Order of two Bloch levels at Γ in a simple cubic lattice with space group Pn3̄m

A particle in the infinite continuum has H = −∇² + V, with

V = 0.2 C₁ − 1.5 C₂
C₁ = cos(x + y) − cos(x − y) + cyclic
C₂ = cos x cos y cos z

Lengths are in units of a/2π and energies of (2πħ/a)²/2m, for a cube of side a. Reciprocal vectors G = (h, j, l) have integer entries, and |G|² = h² + j² + l².

At Bloch vector k = (0, 0, 0), sector A is odd under (x, y, z) → (−z + π, y, −x + π), (x + π, y + π, −z) and (x + π, −y, z + π). Sector B is even under (−y + π, −x + π, z) and (z, y, x), and odd under (−x, y + π, z + π). Bound their lowest levels, E_A and E_B, and Δ = E_B − E_A. “+ cyclic” adds the two images, under x → y → z → x, of all the terms before it in its sum.

Bounds are rounded outwards (lower ones down, upper ones up). Percentages and bounds on Δ come from the printed numbers.

Term by term V ≥ −(0.2×6 + 1.5×1) = −2.7, and subdividing the cell proves V ≥ v = −1.51.

Sector A has symmetrized waves of kinetic energy 1, 5, 5, …, of which twelve are needed.

function | kinetic energy t | mean square
f₁ = sin x − sin z | 1 | 1
f₂ = cos 2x sin y − sin y cos 2z | 5 | 1/2
f₃ = cos 2x sin z − sin x cos 2z | 5 | 1/2
f₄ = sin x cos 2y − cos 2y sin z | 5 | 1/2
f₅ = sin 2x cos y cos z − cos x cos y sin 2z | 6 | 1/4
f₆ = sin 3x − sin 3z | 9 | 1
f₇ = cos 2x cos 2y sin z − sin x cos 2y cos 2z | 9 | 1/4
f₈ = sin 3x cos 2y − cos 2y sin 3z | 13 | 1/2
f₉ = sin 3x cos 2z − cos 2x sin 3z | 13 | 1/2
f₁₀ = cos 3x sin 2y cos z − cos x sin 2y cos 3z | 14 | 1/4
f₁₁ = cos 3x cos y sin 2z − sin 2x cos y cos 3z | 14 | 1/4
f₁₂ = sin 3x cos 2y cos 2z − cos 2x cos 2y sin 3z | 17 | 1/4

C₁f₁ = f₁ + f₂ + f₃
C₂f₁ = (1/2) f₅
Vf₁ = 0.2 f₁ + 0.2 f₂ + 0.2 f₃ − 0.75 f₅
C₁f₅ = (1/2) f₅ + (1/2) f₁₀ + (1/2) f₁₁
C₂f₅ = (1/8) f₁ − (1/8) f₃ + (1/8) f₄ + (1/8) f₆ − (1/8) f₇ + (1/8) f₈ + (1/8) f₉ + (1/8) f₁₂
Vf₅ = −0.1875 f₁ + 0.1875 f₃ − 0.1875 f₄ + 0.1 f₅ − 0.1875 f₆ + 0.1875 f₇ − 0.1875 f₈ − 0.1875 f₉ + 0.1 f₁₀ + 0.1 f₁₁ − 0.1875 f₁₂

So f₁ has energy θ = 1 + 0.2 = 1.2, and squared couplings (after normalization) w₂ = 0.2²/2 = 0.02, w₃ = 0.2²/2 = 0.02 and w₅ = 0.75²/4 = 0.140625. Orthogonal to f₁ and f₅, H ≥ t + v ≥ 5 − 1.51 = 3.49. So E = 1.1513 is a lower bound if the Schur complement of H − E on f₁ and f₅ is nonnegative. Each other function lowers that by at most the product of its couplings over t + v − E, which leaves [[a, b], [b, c]], with
a = 0.0487 − 0.04/2.3387 ≥ 0.03159
c = 1.237175 − (9/256)/2.3387 − (45/1024)/6.3387 − (9/256)/10.3387 − 0.005/11.3387 − (9/1024)/14.3387 ≥ 1.21075
|b| = |−0.1875 − 0.01875/2.3387| ≤ 0.19552
As a > 0 and ac ≥ b², E_A ≥ 1.1513. From above, f₁ + u f₅ has energy (1.2 − 0.375 u + 1.525 u²)/(1 + 0.25 u²), and u = 0.15 gives E_A ≤ 1.1715.

Sector B starts at t = 1, 3, 5, …, of which six are needed.

function | t | mean square
g₁ = sin x + sin y + sin z | 1 | 3/2
g₂ = sin x sin y sin z | 3 | 1/8
g₃ = cos 2x sin y + cos 2x sin z + cyclic | 5 | 3/2
g₄ = sin 2x cos y cos z + cyclic | 6 | 3/8
g₅ = cos 2x cos 2y sin z + cyclic | 9 | 3/8
g₆ = sin 2x sin 2y sin 2z | 12 | 1/8

C₁g₁ = −2 g₁ − 6 g₂ + g₃
C₂g₁ = (1/2) g₄
Vg₁ = −0.4 g₁ − 1.2 g₂ + 0.2 g₃ − 0.75 g₄
C₁g₂ = −(1/2) g₁ + (1/2) g₃ − (1/2) g₅
C₂g₂ = (1/8) g₆
Vg₂ = −0.1 g₁ + 0.1 g₃ − 0.1 g₅ − 0.1875 g₆

Here θ = 1 − 0.4 = 0.6, and w₂ = 1.2²/12 = 0.12, w₃ = 0.2² = 0.04 and w₄ = 0.75²/4 = 0.140625. Keeping g₁ and g₂, with E = 0.495 below 5 − 1.51:
a = 0.105 − 0.04/2.995 − 0.140625/3.995 ≥ 0.0564
c = 0.20875 − 0.01/2.995 − 0.0025/6.995 − (3/1024)/9.995 ≥ 0.2047
|b| = |−0.1 − 0.02/2.995| ≤ 0.1067
As a > 0 and ac ≥ b², E_B ≥ 0.495. From above, g₁ + u g₂ has energy (0.6 − 0.2 u + 0.25 u²)/(1 + (1/12) u²), and u = 0.49 gives E_B ≤ 0.552.

So far −0.6765 ≤ Δ ≤ −0.5993, which already puts B lower. Now let P project on a sector's n functions of least kinetic energy, listed above or not. Ritz's upper bound ignores the rest. Schur's lower bound keeps the couplings to them, but lowers V to −1.51 among them. Aronszajn's lowers W = V + 1.51 ≥ 0 to WP(PWP)⁻¹PW, and also bounds the second level, which Temple's inequality needs.

sector | n | Ritz (upper) | Schur | Aronszajn | Temple | (upper − best lower)/splitting | time
A | 1 | 1.200 | 1.140 | 1.142 | 1.121 | 9.0% | 4 ms
A | 4 | 1.190 | 1.144 | 1.146 | 1.144 | 6.8% | 4 ms
A | 11 | 1.158808 | 1.158727 | 1.158728 | 1.158545 | 0.012% | 5 ms
A | 25 | 1.15873588 | 1.15873575 | 1.15873576 | 1.15873514 | 1.9×10⁻⁵% | 5 ms
B | 1 | 0.60 | 0.43 | 0.45 | 0.32 | 23% | 5 ms
B | 3 | 0.537 | 0.505 | 0.506 | 0.485 | 4.8% | 5 ms
B | 7 | 0.51289 | 0.51259 | 0.51259 | 0.51162 | 0.046% | 5 ms
B | 16 | 0.51262650 | 0.51262639 | 0.51262639 | 0.51262550 | 1.7×10⁻⁵% | 5 ms

Hence −0.64610949 ≤ Δ ≤ −0.64610926, and B is lower. Among all the levels at this k (uncertified), E_A is shared by bands 6 and 7 and E_B is band 2.

First-order perturbation theory gives Δ = −0.6. Second order gives 1.2 − 0.04/4 − 0.140625/5 ≈ 1.1619 for A, which is provably too high, by about 0.49% of |Δ|. For B it gives 0.6 − 0.12/2 − 0.04/4 − 0.140625/5 ≈ 0.5019, which is provably too low, by about 1.7% of |Δ|.

Against E_A ≈ 1.15873577 (from a more precise calculation), at n = 11 the Ritz value, 1.15880781, is 0.00007204 too high and the Schur bound, 1.15872739, is 0.00000838 too low. The omitted part of the state has mean kinetic energy 15 and mean potential −0.2 (uncertified), where the bound assumes −1.51. Giving every omitted function the least of their kinetic energies, 14, makes the Schur bound 1.15872323, which multiplies its error by 1.5. Using the floor −2.7 instead makes the Schur bound 1.15871835, which multiplies its error by 2.1.